An electron and a repulsive charge in a disc with a magnetic field and a Neumann wall: Temple and Lehmann bounds

In effective atomic units, H = ½(−i∇ + A)² + 1/r acts in the 2D continuum region r < 12, with ∂ψ/∂r = 0 at r = 12. The vector potential A_φ = 0.025r describes a uniform field B = 0.05. States go as e^(imφ). Enclose E, the lowest level with m = −3. Levels are counted within that sector.

Bounds, including intermediate ones, are rounded outwards (lower ones down, upper ones up). Gaps and percentages come from the printed numbers.

If E < ρ ≤ E₂, the second level, then (H − E)(H − ρ) ≥ 0. That gives Temple's E ≥ ⟨H⟩ − variance/(ρ − ⟨H⟩) whenever ⟨H⟩ < ρ. Here ½(m/r + A_φ)² = 4.5/r² − 0.075 + 0.0003125r². Since 1/r − 0.075 + 0.0003125r² ≥ 0.0531, and the second level without it is at least 0.223, E₂ ≥ 0.2761. Rounding down, take ρ = 0.27.

Put r = 12x and write the radial function as r³ f(x). On 0 < x < 1,
  Hf = [−25x f″ − 175f′ + (600 − 540x + 324x³)f]/(7200x).
The measure is x⁷ dx, and f needs f′(1) = −3f(1). The first three basis functions are
  f₁ = 4 − 3x,  Hf₁ = (13/32)/x − 11/20 + (9/40)x + (9/50)x² − (27/200)x³
  f₂ = 5x − 4x²,  Hf₂ = −(35/288)/x + 23/36 − (17/24)x + (3/10)x² + (9/40)x³ − (9/50)x⁴
  f₃ = 6x² − 5x³,  Hf₃ = −1/3 + (31/32)x − (13/15)x² + (3/8)x³ + (27/100)x⁴ − (9/40)x⁵
i, j | ⟨fᵢ, fⱼ⟩ | ⟨fᵢ, Hfⱼ⟩ | ⟨Hfᵢ, Hfⱼ⟩
1, 1 | 7/30 | 208459/7392000 | 1888697/549120000
1, 2 | 211/990 | 19157/748800 | ≈0.00306603426
2, 2 | 13/66 | 12417697/518918400 | ≈0.00296616942
1, 3 | 43/220 | 112247/4804800 | ≈0.00277905218
2, 3 | 313/1716 | 138449/6177600 | ≈0.00287404857
3, 3 | 31/182 | 859/40040 | ≈0.00294708427

Alone, f₁ has ⟨H⟩ ≈ 0.1208598 and variance 1.3361e-4. Subtracting 1.3361e-4/0.14914 ≈ 0.0008959 gives E ≥ 0.119963.
The 2×2 secular equation ε² − 0.4357945ε + 0.03800539 ≈ 0 has roots 0.12057 and 0.31524 (rounded up), so E ≤ 0.12057. Lehmann's vector, which maximizes the Temple bound, is near
  f = 2f₁ + f₂ = 8 − x − 4x²,
  Hf = (199/288)/x − 83/180 − (31/120)x + (33/50)x² − (9/200)x³ − (9/50)x⁴,
with ⟨H⟩ ≈ 0.12056861 and variance 8.2881e-5. Subtracting 8.2881e-5/0.14943 ≈ 0.00055465 gives E ≥ 0.120013.
The 3×3 secular equation ε³ − 1.018766ε² + 0.2919802ε − 0.02213181 ≈ 0 has roots 0.12041, 0.31521 and 0.58316 (rounded up), so E ≤ 0.12041. Lehmann's vector is near
  f = 2f₂ − f₃ = 10x − 14x² + 5x³,
  Hf = −(35/144)/x + 29/18 − (229/96)x + (22/15)x² + (3/40)x³ − (63/100)x⁴ + (9/40)x⁵,
with ⟨H⟩ ≈ 0.12041559 and variance 3.582e-6. Subtracting 3.582e-6/0.1496 ≈ 0.00002394 gives E ≥ 0.1203916.

More polynomials close the gap, which is given relative to Δ = E₂ − E ≈ 0.190:
functions | Ritz upper | Temple with Ritz's vector | Lehmann lower | gap/Δ | seconds
1 | 0.12086 | 0.11996 | 0.11996 | 0.0047 | 0.002
2 | 0.12057 | 0.12000 | 0.12001 | 0.0029 | 0.003
3 | 0.120403 | 0.120390 | 0.120392 | 5.8e-5 | 0.004
4 | 0.1204011 | 0.1203960 | 0.1203968 | 2.3e-5 | 0.004
6 | 0.120400534 | 0.120400514 | 0.120400519 | 7.9e-8 | 0.008

The lower bound that each floor gives, with three functions (the last is min Hψ/ψ for a polynomial with one node):
floor | ρ | Lehmann
potential's minimum | 0.2761 | 0.1203931
local energy | 0.31 | 0.1203976
At ρ = 0.27, raising the lower bound from 0.120392 to 0.120400519 closes 77% of the 3-function gap.

Local-energy bounds on the same level with ∂ψ/∂r = −σψ at r = 12:
σ | lower | upper
0 | 0.12040 | 0.12041
0.08 | 0.13368 | 0.13369
0.8 | 0.18406 | 0.18407
∞ (ψ = 0) | 0.21535 | 0.21536